An image state above a dielectric film

A film of thickness d = 5 and permittivity 11/9 lies on a metal, so v = 0.025/z + 0.2475Σ (−0.1)ⁿ⁻¹/(z + 5n) over n ≥ 1. In atomic units H = −½ d²/dz² + V on the continuum z > 0, with a hard wall at 0 and V = −v. Enclose E, the lowest level.

Bounds are rounded outwards (lower ones down, upper ones up), and coefficients so as to raise the parabola. Gaps and percentages come from the printed numbers.

Near 0, v ≈ 0.025/z + 0.04718, and far out v ≈ 0.25/z − (45/44)/z². Since V ≥ −0.25/z, the Coulomb level with no nodes, n = 1, gives E ≥ −0.25²/(2·1²) = −1/32. V is concave in z², so it lies below the parabola −0.01832 + 0.0000231z² that touches at z = 15. Its frequency is ω = √0.0000462, so E ≤ −0.01832 + 1.5ω ≤ −0.00812.

The positive function ψ = z (z + 4.9)^(0.588) exp(−0.147z) has
  Hψ/ψ = V − 0.0108045 + 0.027/z + 0.206436/(z + 4.9) + 0.121128/(z + 4.9)².
Interval arithmetic shows that this exceeds −0.0117 everywhere, so by Barta's theorem E does too.
Some values, each from the unrounded v:
z | z·v | V | parabola | Hψ/ψ
0.4 | 0.0424 | −0.106 | −0.0183 | −0.00615
1 | 0.0641 | −0.0641 | −0.0183 | −0.00948
3 | 0.112 | −0.0375 | −0.0181 | −0.0112
6 | 0.151 | −0.0252 | −0.0175 | −0.0116
10 | 0.179 | −0.0179 | −0.0160 | −0.0116
20 | 0.208 | −0.0104 | −0.00908 | −0.0114
30 | 0.220 | −0.00734 | 0.00247 | −0.0112
60 | 0.234 | −0.00390 | 0.0648 | −0.0110

Temple's E ≥ ⟨H⟩ − variance/(ρ − ⟨H⟩) needs a floor ρ under all but one level. Counting nodes in a staircase below V gives ρ = −0.00447. The trial φ = z (1 + 0.145z)exp(−0.17z) has Hφ = z (0.031225 − 0.00209525z)exp(−0.17z) + (V + 0.025/z)φ, so ⟨H⟩ ≈ 0.006495 − 0.017939 = −0.011444, the first term being kinetic, with variance 1.55e-7. Subtracting 1.55e-7/0.00697 gives E ≥ −0.01147.

Lehmann's and Ritz's bounds from z (1 + (α − 0.025)z)exp(−αz), with a geometric sequence of α chosen afresh in each row. The moments (uncertified) are Ritz's, and the variance is that of the mixture with the highest Temple bound. Gaps are relative to the binding at the best upper bound.
functions | first α | ratio | ⟨z⟩ | ⟨v⟩ | variance | lower | upper | gap/binding | seconds, given the α
1 | 0.17 | – | 12.4 | 0.0179 | 1.6e-7 | −0.011467 | −0.011444 | 0.0020 | 0.009
2 | 0.15 | 1.5 | 12.9 | 0.0176 | 1.6e-8 | −0.0114568 | −0.0114548 | 1.7e-4 | 0.008
3 | 0.17 | 1.2 | 12.8 | 0.0176 | 5.5e-9 | −0.01145612 | −0.01145569 | 3.8e-5 | 0.01
5 | 0.1 | 1.3 | 12.8 | 0.0176 | 9.5e-10 | −0.011456022 | −0.011455973 | 4.3e-6 | 0.01
8 | 0.09 | 1.3 | 12.8 | 0.0176 | 1.6e-13 | −0.011455975568 | −0.011455975547 | 1.8e-9 | 0.02

So −0.011455975568 ≤ E ≤ −0.011455975547. Half of the variance comes from z < 12 with one function, and from z < 52 with 8. Relative to the binding energy, the earlier lower bounds fall short of the best upper one by 173% (Coulomb) and 2.1% (Barta). The state is bound by about 312 meV, 0.68 nm above the wall on average.

Varying d:
d | parabola | lower | upper
1.75 | −0.01081 | −0.017466 | −0.017465
3.5 | −0.00911 | −0.013422 | −0.013421
5 | −0.00812 | −0.011456 | −0.011455
7 | −0.00715 | −0.009736 | −0.009735
14 | −0.00523 | −0.006712 | −0.006711